A strict-correlation bound on the ground state of three electrons hopping on 9 sites of a square lattice

A finite lattice model has three spin-polarized electrons, at most one per site. The sites are A (0,0), B (1,0), C (1,1), D (2,1), E (3,1), F (2,2), G (3,2), H (4,2), J (3,3):

  A B
    C D E
      F G H
        J

The softened Coulomb pair energy 500/√(r² + 4) is rounded to w = 224, 204, 177, 167, 144, 134, 121, 107, 102 at squared distances r² = 1, 2, 4, 5, 8, 10, 13, 18, 20. An attraction −w to each of B and E (−320 on the site itself) gives the rounded site energies v = A −358, B −487, C −401, D −428, E −487, F −371, G −368, H −325, J −298. With n_i counting the particles on site i, the Hamiltonian is Ĥ = T + Σ v_i n_i + W, where W is the total repulsion and T hops with amplitude −t = −10 along the bonds AB, BC, CD, DE, DF, EG, FG, GH, GJ. E₀ is its lowest eigenvalue.

Bounds are rounded outwards (lower ones down, upper ones up). Gaps come from the printed numbers.

The pair energies are
    B   C   D   E   F   G   H   J
A 224 204 167 134 144 121 102 107
B     224 204 167 167 144 121 121
C         224 177 204 167 134 144
D             224 224 204 167 167
E                 204 224 204 177
F                     224 177 204
G                         224 224
H                             204

Upper bounds. Without hopping, a best configuration (list of occupied sites) is ABE, with repulsion 224 + 134 + 167 = 525 and site energy −1332, so E₀ ≤ −807. A trial vector from diagonalizing 84 states gives E₀ ≤ −829.081, with ⟨n⟩ = A 0.02, B 0.98, C 0.03, D 0.11, E 0.99, F 0.26, G 0.38, H 0.12, J 0.11. Gaps are relative to the 22.081 that hopping gains.

Lower bounds. For any potential u, Ĥ = (T + Σ (v_i + u_i) n_i) + (W − Σ u_i n_i). The first part describes free fermions, and is at least the sum of its lowest filled levels, which are rounded down here. The second is classical, and is at least its minimum over the 84 configurations.
1. Take u = 0. The filled levels sum to −489.591 − 488.870 − 431.028 = −1409.489. The classical minimum is 413, at AHJ. So E₀ ≥ −996.489 (gap 758%).
2. Take u = −v, which leaves bare hopping. The filled levels sum to −23.810 − 15.736 − 9.247 = −48.793. The classical minimum is 525 − 1332 = −807, at ABE (tied with BCE, BDE, BEF, BEG, BEH and BEJ). So E₀ ≥ −855.793 (gap 121%).
3. Take the mean field of the trial occupations, Σ_{j≠i} w_ij ⟨n_j⟩, rounded and shifted: u = (159, 0, 247, 281, 53, 203, 178, 174, 156). The filled levels sum to −487.647 − 434.760 − 198.657 = −1121.064. The classical minimum is 436 − 614 = −178, at ADH. So E₀ ≥ −1299.064 (gap 2128%).
4. Maximize over u, which is Kohn–Sham theory with the strictly correlated functional, and round: u = (43, 113, 103, 130, 130, 73, 70, 27, 0). The filled levels sum to −376.906 − 360.511 − 314.958 = −1052.375. The classical minimum is 525 − 303 = 222, at ADE (tied with BCE, BDE, BDH, BEF, BEG, BEH and BEJ). So E₀ ≥ −830.375 (gap 5.9%).

Before u is rounded, mixtures of the free ground states and of the classical minima share one density, A 0.04, B 0.96, C 0.04, D 0.10, E 0.98, F 0.26, G 0.38, H 0.12, J 0.12 (uncertified). The determinant of the filled levels is itself a trial state, with energy at most −827.9. The gap of 1.294 has two sources: the trial vector lies 0.474 above step 4's sum of levels and 0.820 above its classical minimum. Eight of the vector's likeliest configurations are
configuration | repulsion W | Σu | W − Σu above its minimum | probability
BEG | 167 + 144 + 224 = 535 | 313 | 0 | 0.367
BEF | 167 + 167 + 204 = 538 | 316 | 0 | 0.248
BEH | 167 + 121 + 204 = 492 | 270 | 0 | 0.117
BEJ | 167 + 121 + 177 = 465 | 243 | 0 | 0.109
BDE | 204 + 167 + 224 = 595 | 373 | 0 | 0.100
BCE | 224 + 167 + 177 = 568 | 346 | 0 | 0.027
AEG | 134 + 121 + 224 = 479 | 243 | 14 | 0.0064
AEF | 134 + 144 + 204 = 482 | 246 | 14 | 0.0045

Changing the hopping, with u optimized anew and each gap relative to that hopping's gain:
t | E₀ ≥, with u = 0 | E₀ ≥, best u | E₀ ≤ | gap
5 | −991.1 | −817.688 | −817.296 | 3.8%
10 | −996.5 | −830.375 | −829.081 | 5.9%
15 | −1004.6 | −844.60 | −842.21 | 6.8%
50 | −1098.4 | −974.52 | −966.41 | 5.1%
100 | −1307.1 | −1205.26 | −1193.44 | 3.1%
300 | −2263.8 | −2170.79 | −2157.13 | 1.0%